Two-mode Dicke model of 20 + 1 qubits

Qubits with Pauli matrices X, Y, Z form groups of N = 20 and 1, and Σₛ sums over group s. They couple to two untruncated modes through q = a + a†, q′ = b + b† and yₛ = ΣₛXᵢ/√Nₛ. In units of a's quantum,
H = a†a + b†b + 0.25Σ₁Zᵢ + 0.75Σ₂Zᵢ + 0.6qy₁ + 0.3qy₂ + 0.25q′y₂.
Enclose the ground energy E over all spin sectors, and ⟨q²⟩.

Bounds are rounded outwards (lower ones down, upper ones up), and product states' energies are rounded up. Gaps come from the printed numbers.

With |A|² = A†A, a†a = |a − a†|²/4 + q²/4 − 1/2, so the commuting coordinates x = (q, q′, y₁, y₂) have the potential xᵀKx/4, with K = [1, 0, 1.2, 0.6; 0, 1, 0, 0.5; 1.2, 0, 0, 0; 0.6, 0.5, 0, 0]. The qubits' splittings are Δ = 0.5, 1.5. If each group were an oscillator (Holstein–Primakoff), the squared frequencies would be the eigenvalues of diag(1, 1, 0.5, 1.5)(K + diag(0, 0, 0.5, 1.5)), so z⁴ − 4.5z³ + 4.9275z² − 0.14125z − 1.01625 = 0 and z ≈ −0.377, 0.703, 1.36, 2.81. A negative root means that ⟨X⟩ = 0 is unstable at large N, so there is no estimate. A product state with ⟨X⟩ = 0.95, 0.924, and each mode in its best Gaussian state, gives E ≤ −9.8894. Ritz's method on 15872 permutation-symmetric states about it gives E ≤ −9.9090, a gain of C ≈ 0.0196.

From below, subtract |A|²/4 for one operator A on each mode and each qubit, as if the ground state were a Gaussian in x.
For a: A = (a − a†) + 0.977q − 0.006q′ + 1.213y₁ + 0.39y₂. Its commutator leaves (0.977 − 1)/2 = −0.0115.
For b: A = (b − b†) − 0.006q + 0.994q′ + 0.03y₁ + 0.313y₂. Its commutator leaves (0.994 − 1)/2 = −0.003.
For a qubit of group 1: A = −icY + 1.264(X − y₁/√20) + (0.169q + 0.004q′ + 0.256y₁ − 0.105y₂)/√20. Its own X has the weight 1.264 + (0.256 − 1.264)/20 = 1.2136, so c = 0.5/1.2136 ≈ 0.41200 makes the commutator supply 0.25Z. In the sum over the group, Σ(X − y/√N)² = N − y² and its cross terms cancel, so the group costs 20(c² + 1.264²)/4 ≤ 8.8372.
For the single qubit: A = −icY + 0.124q + 0.099q′ − 0.237y₁ + 1.921y₂, with c = 1.5/1.921. Adding 1.989²(y₂² − 1)/4 = 0 makes its cost (c² + 1.989²)/4 ≤ 1.1415.
Let W's rows be the linear forms in x that end each A. What is left of K is
K + diag(0, 0, 1.264², 1.989²) − WᵀW = [0.001498, −0.001126, 0.001203, 0.000389; −0.001126, 0.002111, −0.000103, 0.001459; 0.001203, −0.000103, 0.003722, −0.000303; 0.000389, 0.001459, −0.000303, 0.004786].
That is positive semidefinite, with the nonzero pivots 0.0015, 0.0013, 0.0022, 9.4e-4, so E ≥ −0.0115 − 0.003 − 8.8372 − 1.1415 = −9.9932.

With more digits, and with parts of W left out:
restriction | lower bound | gap/C | time
no x in the modes' A (adiabatic) | −10.890 | 50 | 20 ms
W diagonal | −11.273 | 70 | 10 ms
no q or q′ in the qubits' A | −9.999 | 4.6 | 10 ms
no y in the modes' A | −10.397 | 25 | 20 ms
no restriction | −9.9801 | 3.6 | 20 ms

Re-optimized squares give H + 0.05q² ≥ −8.649 and H − 0.01q² ≥ −10.3209. Subtracting E ≤ −9.909 and dividing shows 25.2 ≤ ⟨q²⟩ ≤ 41.19 in the ground state, where a's vacuum has 1.

With one thing changed, and C taken afresh in each row:
change | product state's ⟨X⟩ | its energy | oscillator estimate | E | gap/C
mode–qubit couplings × 0.25 | 0, 0 | −5.750000 | −5.769962 | [−5.769904, −5.769886] | 9.1e-4
× 0.5 | 0, 0 | −5.7500 | −5.8565 | [−5.8531, −5.8518] | 0.013
× 0.75 | 0.829, 0.761 | −6.687 | unstable | [−6.830, −6.740] | 1.7
× 1.5 | 0.99, 0.985 | −20.5776 | unstable | [−20.6223, −20.5823] | 8.5
× 2 | 0.997, 0.995 | −36.0817 | unstable | [−36.1079, −36.0833] | 15
each N × 4 | 0.95, 0.924 | −39.557 | unstable | [−39.646, −39.576] | 3.7
each N × 20 | 0.95, 0.924 | −197.789 | unstable | [−197.877, −197.808] | 3.6